Casimir bounds for a Heisenberg magnet on a tree of nine sites

Site i has spin sᵢ and spin vector Sᵢ (ħ = 1). Enclose the lowest eigenvalue E₀ of
  (a) H = 2S₁·S₂ + 2S₂·S₃ + 4S₃·S₄ + 4S₄·S₅ + 2S₅·S₆ + 3S₆·S₇ + 3S₆·S₈ + 2S₈·S₉, with all spins 1/2
  (b) H = S₁·S₂ + S₂·S₃ + S₃·S₄ + S₄·S₅ + S₅·S₆ + S₆·S₇ + S₆·S₈ + S₈·S₉, with spin 3/2 on sites 1, 2 and 9; 1/2 on sites 3, 4, 5, 6, 7 and 8
  (c) H = S₁·S₂ + 3S₂·S₃ + 4S₃·S₄ + S₄·S₅ + S₅·S₆ + 4S₆·S₇ + S₆·S₈ + S₈·S₉, with all spins 1/2

Bounds are rounded outwards (lower ones down, upper ones up). Percentages come from the rounded numbers as printed.

(a) Giving each term its own lowest eigenvalue, E₀ ≥ −33/2. Larger blocks can do better, and the addition of angular momenta solves some of them.

If the spins of two groups of sites add up to p ≥ q, the scalar product of their spin vectors is at least −q(p + 1). Allowing stars (a site with some of its neighbours), write H as the sum of the left sides in
  2S₈·S₉ ≥ −2·(1/2)·(3/2) = −3/2
  2S₂·(S₁ + S₃) ≥ −2·(1/2)·2 = −2
  4S₄·(S₃ + S₅) ≥ −4·(1/2)·2 = −4
  S₆·(S₇ + S₈) ≥ −(1/2)·2 = −1
  2S₆·(S₅ + S₇ + S₈) ≥ −2·(1/2)·(5/2) = −5/2
The shared terms add up: 1 + 2 = 3 for S₆·S₇, S₆·S₈. So E₀ ≥ −11.

For an upper bound, take 3a + 4b − 2c − 3d, where a = (2,3)(4,5)(6,7)(8,9), b = (1,2)(3,4)(6,7)(8,9), c = (1,2)(4,5)(6,8)(7,9), d = (1,2)(4,5)(6,7)(8,9) are products of singlets (↑↓ − ↓↑)/√2, with the free spin up. Between two of them, Sᵢ·Sⱼ is −3/4 or 3/4 times the overlap if their bonds link i to j in an odd or even number of steps, and otherwise 0. So
  ⟨a|H|a⟩ = (3/4)(−2 − 4 − 3 − 2) = −33/4
  ⟨a|b⟩ = 1/4, ⟨a|H|b⟩ = (3/16)(−2 − 2 − 4 − 4 − 3 − 2) = −51/16
  ⟨a|c⟩ = −1/4, ⟨a|H|c⟩ = (−3/16)(−2 − 2 − 4 − 3 − 3 − 2) = 3
  ⟨a|d⟩ = −1/2, ⟨a|H|d⟩ = (−3/8)(−2 − 2 − 4 − 3 − 2) = 39/8
  ⟨b|H|b⟩ = (3/4)(−2 − 4 − 3 − 2) = −33/4
  ⟨b|c⟩ = −1/4, ⟨b|H|c⟩ = (−3/16)(−2 − 4 − 4 − 3 − 3 − 2) = 27/8
  ⟨b|d⟩ = −1/2, ⟨b|H|d⟩ = (−3/8)(−2 − 4 − 4 − 3 − 2) = 45/8
  ⟨c|H|c⟩ = (3/4)(−2 − 4 − 3) = −27/4
  ⟨c|d⟩ = 1/2, ⟨c|H|d⟩ = (3/8)(−2 − 4 − 3 − 3 − 2) = −21/4
  ⟨d|H|d⟩ = (3/4)(−2 − 4 − 3 − 2) = −33/4
and ⟨H⟩ = [9·(−33/4) + 24·(−51/16) − 12·3 − 18·(39/8) + 16·(−33/4) − 16·(27/8) − 24·(45/8) + 4·(−27/4) + 12·(−21/4) + 9·(−33/4)]/[9 + 24·(1/4) − 12·(−1/4) − 18·(−1/2) + 16 − 16·(−1/4) − 24·(−1/2) + 4 + 12·(1/2) + 9] = −1013/104 ≤ −9.7403.

Hence −11 ≤ E₀ ≤ −9.7403, a gap of 13% of the trial energy's depth below the spectrum's mean (at 0). Numerically (uncertified) E₀ ≈ −10.1658, so the lower bound has 66% of the slack.

(b) Term by term, E₀ ≥ −10.

Allowing stars, write H as the sum of the left sides in
  S₈·S₉ ≥ −(1/2)·(5/2) = −5/4
  S₂·(S₁ + S₃) ≥ −(3/2)·3 = −9/2
  S₄·(S₃ + S₅) ≥ −1
  S₆·(S₅ + S₇ + S₈) ≥ −5/4
So E₀ ≥ −8.

For an upper bound, take the state with
  S₁ + S₃ (spin 2) and S₂ coupled to spin 1/2 up, with scalar product −9/2 and ⟨S₁ᶻ⟩ = 3/4, ⟨S₂ᶻ⟩ = −1/2, ⟨S₃ᶻ⟩ = 1/4
  S₉ and S₈ coupled to spin 1 up, with scalar product −5/4 and ⟨S₈ᶻ⟩ = −1/4, ⟨S₉ᶻ⟩ = 5/4
  the singlets S₄·S₅ = S₆·S₇ = −3/4
In a group of sites at its largest spin p, Sᵢ acts as sᵢ/p times the group's spin, and an inner bond gives sᵢsⱼ. The moments follow from a rule: if spins p and q are coupled to total spin S with Sᶻ = S, the first has the mean z component [S(S+1) + p(p+1) − q(q+1)]/(2S + 2). A bond between separate factors of the state gives ⟨Sᵢᶻ⟩⟨Sⱼᶻ⟩. This gives ⟨H⟩ = −27/8 − 9/8 − 3/4 − 3/4 − 5/4 = −29/4 = −7.25.

Hence −8 ≤ E₀ ≤ −7.25, a gap of 10% of the trial energy's depth below the spectrum's mean (at 0). Numerically E₀ ≈ −7.6466, so the upper bound has 53% of the slack.

(c) Term by term, E₀ ≥ −12.

Allowing stars, write H as the sum of the left sides in
  S₁·S₂ ≥ −(1/2)·(3/2) = −3/4
  3S₆·S₇ ≥ −3·(1/2)·(3/2) = −9/4
  S₈·S₉ ≥ −3/4
  3S₃·(S₂ + S₄) ≥ −3·(1/2)·2 = −3
  S₄·(S₃ + S₅) ≥ −1
  S₆·(S₅ + S₇ + S₈) ≥ −5/4
Here 3 + 1 = 4 for S₆·S₇, S₃·S₄. So E₀ ≥ −9.

For an upper bound, take 2a − b, where a = (1,2)(3,4)(6,7)(8,9), b = (1,4)(2,3)(6,7)(8,9). Between two of them, Sᵢ·Sⱼ is −3/4 or 3/4 times the overlap if their bonds link i to j in an odd or even number of steps, and otherwise 0. So
  ⟨a|H|a⟩ = (3/4)(−1 − 4 − 4 − 1) = −15/2
  ⟨a|b⟩ = −1/2, ⟨a|H|b⟩ = (−3/8)(−1 − 3 − 4 − 4 − 1) = 39/8
  ⟨b|H|b⟩ = (3/4)(−3 − 4 − 1) = −6
and ⟨H⟩ = [4·(−15/2) − 4·(39/8) − 6]/[4 − 4·(−1/2) + 1] = −111/14 ≤ −7.9285.

Hence −9 ≤ E₀ ≤ −7.9285, a gap of 14% of the trial energy's depth below the spectrum's mean (at 0). Numerically E₀ ≈ −8.1454, so the lower bound has 80% of the slack.